Torsional levels of formyl isocyanate

Let φ be the O–C–N–C dihedral angle of formyl isocyanate (SMILES O=C=NC=O). In cm⁻¹, on 2π-periodic functions,

H = −(d/dφ)F(d/dφ) + V, F = 6.06 + 2.21 cos φ − 1.03 cos 2φ + 0.37 cos 3φ + 0.9 cos 4φ,
V = 749 − 181 cos φ − 578 cos 2φ − 18 cos 3φ + 30 cos 4φ − 2 cos 5φ.

V was fitted to MP2/def2-TZVPP energies along a relaxed scan (rms error 9 cm⁻¹), and F to the inverse reduced moment of inertia; the rounded numbers define H. Let E₀ < E₁ < … be the levels whose states are even in φ. Bound the ground level E₀ and the spacings above it, and find what they prove about the shape of formyl isocyanate. All claims are about this model, not about experiment.

Bounds, including derived ones, the tabulated min U and any figure marked "at least", are rounded outwards (lower ones down, upper ones up). Percentages come from the printed numbers.

Between 0° and 180°, V peaks at 93° (1360.4). The well at 0° has V = 0.00 and V″ = 2225.0, so its harmonic quantum is √(2·8.5100·2225.0) = 194.60 and its harmonic ground level 97.30. The well at 180° has V = 402.00 and V″ = 1439.0, so its harmonic quantum is √(2·3.3500·1439.0) = 98.19 and its harmonic ground level 451.10.

For any S(φ), Barta's inequality with exp S gives E₀ ≥ min U, where U = V − (FS′)′ − FS′². A cosine series S makes U a polynomial in cos φ, whose minimum is checked by Sturm's theorem.

S = 10.6 cos φ gives U ≈ 379.62 − 162.99 cos φ − 134.90 cos 2φ − 7.39 cos 3φ − 41.65 cos 4φ + 32.24 cos 5φ + 25.28 cos 6φ, with the minima 87.02 at 12°, 447 at 91° and 366 at 180°.

S = 12.46 cos φ − 0.47 cos 2φ gives a U with the minima 87.69 at 12°, 88.69 at 98° and 354 at 180°.

S = 2.6827 cos φ + 5.33917 cos 2φ − 1.47618 cos 3φ gives a U with the minima 91.514 at 0°, 91.514 at 19°, 91.517 at 58° and 152 at 149°.

cosines in S | best min U found | distance to the upper bound 91.630678, relative to the zero-point energy 91.6 | time
1 | 87.0 | 5.1% | 70 ms
2 | 87.6 | 4.4% | 100 ms
3 | 91.51 | 0.13% | 200 ms
4 | 91.51 | 0.13% | 200 ms
6 | 91.6292 | 0.0016% | 400 ms
8 | 91.63024 | 0.00048% | 900 ms

Excited levels need another argument. Keep cos mφ for m ≤ M. Within the omitted waves H ≥ 3.14m², and only the first 5 of them couple back, so a finite matrix bounds every level from below. That floor passes E₁ only from m ≈ √(450.2/3.14) = 12.0. The upper ends are Ritz values, and the results after this table use M = 24. Rows that would repeat the one above are left out.

M | E₀ | E₁ | time
4 | [−93, 122] | [18, 478] | 6 ms
8 | [87.9, 91.9] | [133, 451] | 8 ms
12 | [91.6295, 91.6311] | [379, 451] | 10 ms
16 | [91.630676, 91.630679] | [450.23545, 450.23570] | 10 ms
20 | [91.630677, 91.630678] | [450.235658, 450.235659] | 20 ms

In this table Barta's bound with 4 cosines is passed at M = 12. The lowest harmonic level, 97.30, is too high by at least 5.6.

With E₁ in [450.235658, 450.235659], the spacing E₁ − E₀ is 358.60 to 358.61. The same truncation works in the other sector, where the bounds are subtracted before rounding. Among sin mφ, the lowest level is 185.49 to 185.50 above E₀. E₀ is about 1268.8 below the lowest peak, at 93°.

Which levels belong to the well at 180°? A Ritz vector's residual, over the certified distance to the neighbouring levels, bounds the error in any probability (Davis–Kahan), here by 0.0009. The weights from 93° to 180°, with its symmetric images, are:

level | energy | weight
E₀ | [91.630677, 91.630678] | ≤ 0.001
E₁ | [450.235658, 450.235659] | ≥ 0.999

So E₁ is the first of these levels to lie mostly in that range, and it is below the well's rim, 1360.4. That conformer of formyl isocyanate is 358.60 to 358.61 cm⁻¹ above the ground level. Against the well at 0°, the minima alone would say 402.00, and the harmonic levels 353.80.

Gaps and ratios use the printed bounds unless stated. Intermediate decimals and uncertified values are each rounded from full precision, but the harmonic levels and the differences between wells use the printed ones.